Entropy of a four-state model with exclusions up to second neighbours on the square lattice

Each site of the infinite square lattice is in one of the states a, b, c, d. Horizontal, vertical and diagonal neighbours may not form the pairs ad or bc, in either order. All allowed configurations have weight 1. Bound κ = lim Z^(1/N), where Z sums these weights on a rectangle of N sites with free boundaries. The entropy per site is ln κ.

Bounds are rounded outwards (lower ones down, upper ones up). Gaps and percentages come from the printed numbers.

Let λₙ and μₙ be the growth factors of Z per row on an open strip and on a cylinder, with rows of n sites. Building Z column by column instead uses a matrix S that is symmetric, because the weights are mirror symmetric. Rayleigh's principle for S, with half of a strip as trial vector, gives κ^(n−m) ≥ λₙ/λₘ for odd m < n, and tr Sⁿ gives κⁿ ≤ μₙ for even n (Calkin–Wilf).

Each growth factor is the top eigenvalue of a transfer matrix T. Rows equivalent under spatial symmetry, exchanging b with c, exchanging a with d or exchanging a with b and c with d form one class, as do those joined by a slash, which continue alike. Entry (i, j) sums the weights of all rows of class j that can follow one of class i. Rows that are forbidden, or that nothing can follow, are left out.

Strip of 1, on a alone: λ₁ = 3.
Strip of 2, on aa, ab: T = [3 4; 2 2], so λ₂ = (5 + √33)/2 ≈ 5.3723. Closing it changes nothing, so μ₂ = λ₂.
Strip of 3, on aaa, aab, aba, abd: T = [3 8 4 2; 2 5 2 1; 2 4 2 0; 1 2 0 1] has the characteristic factor x⁴ − 11x³ + 5x² + 11x − 2, so λ₃ ≈ 10.421.
Cylinder of 3, on aaa, aab: T = [3 12; 2 6], so μ₃ = (9 + √105)/2 ≈ 9.6235.
Strip of 4, on aaaa, aaab, aaba, aabb, aabd, abab/abba, abac, abbd, abdc: T = [3 8 8 4 4 8 4 2 0; 2 5 5 3 2 4 2 1 0; 2 5 4 2 1 4 1 1 0; 2 6 4 2 2 4 2 2 1; 1 2 1 1 2 0 1 1 1; 2 4 4 2 0 4 0 0 0; 1 2 1 1 1 0 1 1 0; 1 2 2 2 2 0 2 1 0; 0 0 0 1 2 0 0 0 1] maps (172, 105, 92, 103, 36, 81, 34, 47, 9) to (3526, 2149, 1884, 2115, 739, 1662, 694, 959, 184), so 959/47 ≤ λ₄ ≤ 2115/103. Numerically, λ₄ ≈ 20.490.
Cylinder of 4, on aaaa, aaab, aabb/abab, abac, abdc: T = [3 16 12 4 0; 2 9 6 1 0; 2 8 6 0 0; 1 2 0 1 0; 0 0 0 0 1] has the characteristic factor x⁴ − 19x³ + 7x² + 57x − 18, so μ₄ ≈ 18.456.

Each eigenvalue lies between a Rayleigh quotient and the largest ratio (Tv)ᵢ/vᵢ of a positive vector (Collatz–Wielandt), and what follows uses those enclosures unrounded, or the exact values. The table takes the best m, and gives the least gap so far in ln κ over the entropy, Δ ≈ 0.70 per site. The time at n = 5 includes finding μ₅.
n | m | κ ≥ | κ ≤ | gap/Δ | time
2 | 1 | 1.7907 | 2.3179 | 37% | <0.01 s
3 | 1 | 1.8637 | – | 31% | <0.01 s
4 | 3 | 1.9662 | 2.0727 | 7.5% | <0.01 s
5 | 3 | 1.9743 | – | 6.9% | 0.01 s
6 | 5 | 1.9907 | 2.0363 | 3.2% | 0.04 s
7 | 5 | 1.9933 | – | 3.0% | 0.04 s
8 | 7 | 1.9994 | 2.0248 | 1.8% | 1 s
9 | 7 | 2.0006 | – | 1.7% | 1 s

The trial vector may also weight the states a, b, c, d along each side of the strip: (1, 4, 1, 4) lifts √(λ₃/λ₁) from 1.8637 to 2.0106, and (1, 3, 1, 3) lifts √(λ₅/λ₃) from 1.9743 to 2.0137.

Altogether 2.0137 ≤ κ ≤ 2.0248, so 0.6999 ≤ ln κ ≤ 0.7055. Averaging each interaction independently, like Pauling, gives κ ≈ 4 × (3/4)² × 9/16 = 1.2656, whose logarithm lies 66% of Δ below the lower bound.